A local energy with a node for a hindered plane rotor

(a) A plane rotor has H = −d²/dθ² + V with V = 9 cos θ − 9 cos 2θ + cos 3θ, on 2π-periodic functions and in units of its rotational constant. E₀ < E₁ < … are its levels among states odd in θ. Bound the excited level E₁.
(b) As in (a), with V = 9 cos θ − 9 cos 2θ + 2 cos 3θ.

Bounds are rounded outwards (lower ones down, upper ones up). Gaps and percentages come from the rounded numbers as printed.

(a) Writing ψ = f(θ) sin θ turns H into −∇² + V on f, where ∇²f = f″ + 2f′ cot θ, with weight sin²θ, and V gains the constant 1. With c = cos θ ∈ [−1, 1] and the constant 1 included, V = 4c³ − 18c² + 6c + 10.

Let ξ = P exp(−∫W dθ) have one node in 0 < θ < π. States that vanish at ξ's node form a subspace of codimension one, on which Barta's argument works on each side, so E₁ ≥ inf U with U = Hξ/ξ = V + div W − W² + (2WP′ − ∇²P)/P and div W = W′ + 2W cot θ. W is chosen to cancel the pole, and primes mean d/dθ.

Take P = c + 4/5 and W = (25c/6) sin θ. Then
  2WP′ − ∇²P = 25c³/3 − 16c/3 = (25c²/3 − 20c/3)(c + 4/5)
  V + div W − W² = 625c⁴/36 + 4c³ − 673c²/36 + 6c + 35/6
  U = 625c⁴/36 + 4c³ − 373c²/36 − 2c/3 + 35/6
  U − 7/2 = 625c⁴/36 + 4c³ − 373c²/36 − 2c/3 + 7/3 = (c − 1/2)²[(625/36)(c + 769/1250)² + 4007/45000] + (47c/72 + 385/576) ≥ 0
so E₁ ≥ 7/2 = 3.5.

Take P = c + 5/6 and W = (3c − 35/22) sin θ. Then
  2WP′ − ∇²P = 6c³ − 35c²/11 − 3c + 35/11 = (6c² − 90c/11 + 42/11)(c + 5/6)
  V + div W − W² = 9c⁴ − 61c³/11 − 6035c²/484 + 237c/22 + 2163/484
  U = 9c⁴ − 61c³/11 − 3131c²/484 + 57c/22 + 4011/484
  U − 33/5 = 9(c² − 61c/198 − 5/12)² + (35/198)(c + 111/140)² + 1839/135520 ≥ 0
so E₁ ≥ 33/5 = 6.6.

Upper bound. The eigenvalues of H on any two-dimensional subspace, its Ritz values, lie above E₀ and E₁ in turn. Take φ = 1 and the orthogonal χ = c. Matrix elements are taken as (g, Hh) = ∫(g′h′ + Vgh). Averaging over the normalized measure, ⟨cⁿ⁺²⟩/⟨cⁿ⟩ = (n + 1)/(n + 4) and odd moments vanish, so ⟨c²⟩ = 1/4 and ⟨c⁴⟩ = 1/8. Then
  (φ, Hφ) = ⟨4c³ − 18c² + 6c + 10⟩ = −9/2 + 10 = 11/2
  (φ, Hχ) = ⟨4c⁴ − 18c³ + 6c² + 10c⟩ = 1/2 + 3/2 = 2
  (χ, Hχ) = ⟨4c⁵ − 18c⁴ + 6c³ + 9c² + 1⟩ = −9/4 + 9/4 + 1 = 1
  ‖χ‖² = ⟨c²⟩ = 1/4
The Ritz values solve (E − 11/2)(E − 4) = 16, so E₀ ≤ 19/4 − √((3/4)² + 16) = 19/4 − √265/4 < 0.69 and E₁ ≤ 19/4 + √((3/4)² + 16) = 19/4 + √265/4 < 8.82.

So 6.60 ≤ E₁ ≤ 8.82, a gap of 17% of the spacing E₁ − E₀ (12.8). Numerically (uncertified) E₁ ≈ 7.888. On the same scale the lower bounds 3.50 and 6.60 miss it by 34% and 10%, and the upper by 7.3%.

(b) With c = cos θ ∈ [−1, 1] and the constant 1 included, V = 8c³ − 18c² + 3c + 10.

Take P = c + 4/5 and W = (25c/6) sin θ. Then
  2WP′ − ∇²P = 25c³/3 − 16c/3 = (25c²/3 − 20c/3)(c + 4/5)
  V + div W − W² = 625c⁴/36 + 8c³ − 673c²/36 + 3c + 35/6
  U = 625c⁴/36 + 8c³ − 373c²/36 − 11c/3 + 35/6
  U − 3 = 625c⁴/36 + 8c³ − 373c²/36 − 11c/3 + 17/6 = (625/36)(c² + 144c/625 − 2/5)² + (49/50)(c − 5/21)² + 36589c²/22500 ≥ 0
so E₁ ≥ 3.

Take P = c + 4/5 and W = (11c/4 − 17/15) sin θ. Then
  2WP′ − ∇²P = 11c³/2 − 34c²/15 − 5c/2 + 34/15 = (11c²/2 − 20c/3 + 17/6)(c + 4/5)
  V + div W − W² = 121c⁴/16 + 53c³/30 − 47801c²/3600 + 35c/6 + 5369/900
  U = 121c⁴/16 + 53c³/30 − 28001c²/3600 − 5c/6 + 7919/900
  U − 33/5 = (c − 2/3)²[(121/16)(c + 474/605)² + 109/5808] + (103c/900 + 86/675) ≥ 0
so E₁ ≥ 33/5 = 6.6.

Upper bound. Take φ = 1 and the orthogonal χ = c. Averaging over the normalized measure, ⟨cⁿ⁺²⟩/⟨cⁿ⟩ = (n + 1)/(n + 4) and odd moments vanish, so ⟨c²⟩ = 1/4 and ⟨c⁴⟩ = 1/8. Then
  (φ, Hφ) = ⟨8c³ − 18c² + 3c + 10⟩ = −9/2 + 10 = 11/2
  (φ, Hχ) = ⟨8c⁴ − 18c³ + 3c² + 10c⟩ = 1 + 3/4 = 7/4
  (χ, Hχ) = ⟨8c⁵ − 18c⁴ + 3c³ + 9c² + 1⟩ = −9/4 + 9/4 + 1 = 1
  ‖χ‖² = ⟨c²⟩ = 1/4
The Ritz values solve (E − 11/2)(E − 4) = 49/4, so E₀ ≤ 19/4 − √((3/4)² + 49/4) = 19/4 − √205/4 < 1.18 and E₁ ≤ 19/4 + √((3/4)² + 49/4) = 19/4 + √205/4 < 8.33.

So 6.60 ≤ E₁ ≤ 8.33, a gap of 14% of the spacing E₁ − E₀ (12.6). Numerically (uncertified) E₁ ≈ 7.711. On the same scale the lower bounds 3.00 and 6.60 miss it by 37% and 8.8%, and the upper by 4.9%.